⁶⁸Zn in the p3/2–f5/2–p1/2 shell model with a Gaussian force, spin 0

⁶⁸Zn is modelled as two protons and ten neutrons outside an inert ⁵⁶Ni core, in the finite basis of the orbits 1p3/2, 0f5/2 and 1p1/2 at ε = 0, 0.8 and 1.1 MeV. They interact only through the force v exp(−r₁₂²/(0.6 b)²), for oscillator orbitals of length b, with v = −72, −48, 0 and 0 MeV in triplet-even, singlet-even, triplet-odd and singlet-odd states. Bound E, the lowest of the 46 levels with spin I = 0.

Bounds are rounded outwards (lower ones down, upper ones up). Gaps come from the printed numbers, and each set of other percentages is rounded to sum to 100%, counting any unlisted rest.

Diagonal elements of the interaction V, in MeV:
p3/2–p3/2, J = 0…3: −1.04, −0.96, −0.28, −1.24
p3/2–f5/2, J = 1…4: −1.51, −0.65, −0.39, −0.68 (T = 0) and 0, −0.10, −0.02, −0.36 (T = 1)
p3/2–p1/2, J = 1, 2: −1.62, −1.24 (T = 0) and 0, −0.55 (T = 1)
f5/2–f5/2, J = 0…5: −1.05, −0.95, −0.29, −0.61, −0.13, −1.19
f5/2–p1/2, J = 2, 3: −0.38, −0.95 (T = 0) and −0.34, −0.01 (T = 1)
p1/2–p1/2, J = 0, 1: −0.52, −1.00
Between J = 0 pairs in p3/2, f5/2, p1/2, V ≈ [−1.04, −0.45, −0.74; −0.45, −1.05, −0.32; −0.74, −0.32, −0.52].

Average over all determinants of protons (p3/2)², neutrons (p3/2)⁴ (f5/2)⁶. Pair counts times means of the unrounded V, isospin 0 then 1, are 5·(−1.154) + 10·(−0.403) for p3/2–p3/2, 6·(−0.694) + 30·(−0.160) for p3/2–f5/2 and 15·(−0.243) for f5/2–f5/2. With Σε = 4.8, this centroid, taken without regard to spin, is −17.61.

H is the sum over 66 pairs of V + (ε₁ + ε₂)/11, whose lowest eigenvalues, with their (J, T), are at least −2.424 (1, 0), −1.909 (1, 0), −1.831 (0, 1), −1.351 (3, 0) and −1.310 (2, 0). So E ≥ 66·(−2.424) ≥ −159.99. By Yang's bound one pair state holds at most 12·14/(2·24) = 7/2 pairs, so filling the multiplets gives E ≥ (21/2)·(−2.424) + (21/2)·(−1.909) + (21/2)·(−1.831) + (49/2)·(−1.351) + 10·(−1.310) ≥ −110.93.

Minimizing ⟨H⟩ over two-body density matrices that obey necessary conditions gives a lower bound. Coupled to good angular momentum, the matrix has 63 entries, with ⟨I²⟩ = 0 and ⟨T²⟩ ≥ 20. D, Q and G require ⟨O†O⟩ ≥ 0 for O = aa, a†a† and a†a, and T1 and T2 require ⟨O†O + OO†⟩ ≥ 0 for a†a†a† and a†a†a, in blocks labelled by the rank and isospin of O. Where a row's optimum clearly violates a block not yet imposed, one is named. The last row gives up isospin averaging, to fix exactly Z = 2 valence protons.
conditions | blocks, largest size | E ≥ | gap | violated eigenvalue | time
D | 10, 5 | −91.579 | 1561% | G(1, 0): −8.1 | 30 ms
DQ | 20, 5 | −83.955 | 1390% | G(1, 0): −5.0 | 40 ms
DG | 22, 8 | −28.245 | 139% | Q(1, 0): −0.17 | 90 ms
DQG | 32, 8 | −27.907 | 131% | T2(3/2, 1/2): −0.29 | 0.1 s
+T1 | 45, 22 | −24.885 | 63% | T2(5/2, 1/2): −0.11 | 0.2 s
+T2 | 60, 66 | −24.117 | 46% | – | 1 s
+sharp Z | 64, 130 | −22.112 | 1.1% | – | 18 s
From above, diagonalization (640 states, 60 ms) gives −22.063. So −22.112 ≤ E ≤ −22.063 MeV, with the lower bound from the +sharp Z row, whose own certificate isn't printed. Gaps to that upper bound are shares of 4.453 MeV, the trial state's gain below the centroid.

In the trial state, the DQG certificate's squares make up its gap of 5.844 MeV (G 78%, D 14%, Q 8%). Of its 12 G blocks, these matter most. Listed, from unrounded values, are the lowest eigenvalue at the DQ optimum, the MeV lost if the block is dropped, its squares' value in the trial state, and the main transitions in its leading square (where that is well determined).
block | eigenvalue | loss | value | transitions
(1, 0) | −5.00 | 4.4 | 0.15 | –
(3, 0) | −3.27 | 2.4 | 0.17 | 51% f5/2→f5/2, 35% f5/2→p1/2, 7% f5/2→p3/2
(2, 0) | −4.05 | 1.8 | 0.25 | 32% f5/2→p3/2, 29% f5/2→p1/2, 14% p1/2→f5/2
(1, 1) | −1.61 | 1.2 | 2.10 | 27% p3/2→p3/2, 24% f5/2→f5/2, 21% p1/2→p3/2
(2, 1) | −1.02 | 0.47 | 1.72 | 23% p1/2→p3/2, 21% p3/2→p3/2, 18% p3/2→p1/2
(4, 0) | −2.13 | 0.16 | 0.19 | 61% f5/2→p3/2, 38% p3/2→f5/2

The orbits' occupations (uncertified), and the number of pairs in the fullest J = 0 isotriplet:
optimum | p3/2 | f5/2 | p1/2 | pairs
DQ | 4.00 | 6.00 | 2.00 | 37.00
DQG | 4.32 | 5.52 | 2.16 | 1.89
+T1 | 5.14 | 4.54 | 2.32 | 2.07
+T2 | 6.04 | 3.08 | 2.89 | 2.06
diagonalization | 5.73 | 4.12 | 2.15 | 2.27

With ⟨H⟩ ≤ −22.06 added, the last rung proves that the lowest state has, on average, 5.52 to 5.86 nucleons in p3/2, 4.03 to 4.33 in f5/2 and 1.96 to 2.33 in p1/2. So f5/2 holds at least 1.67 fewer than the 6 of simple filling.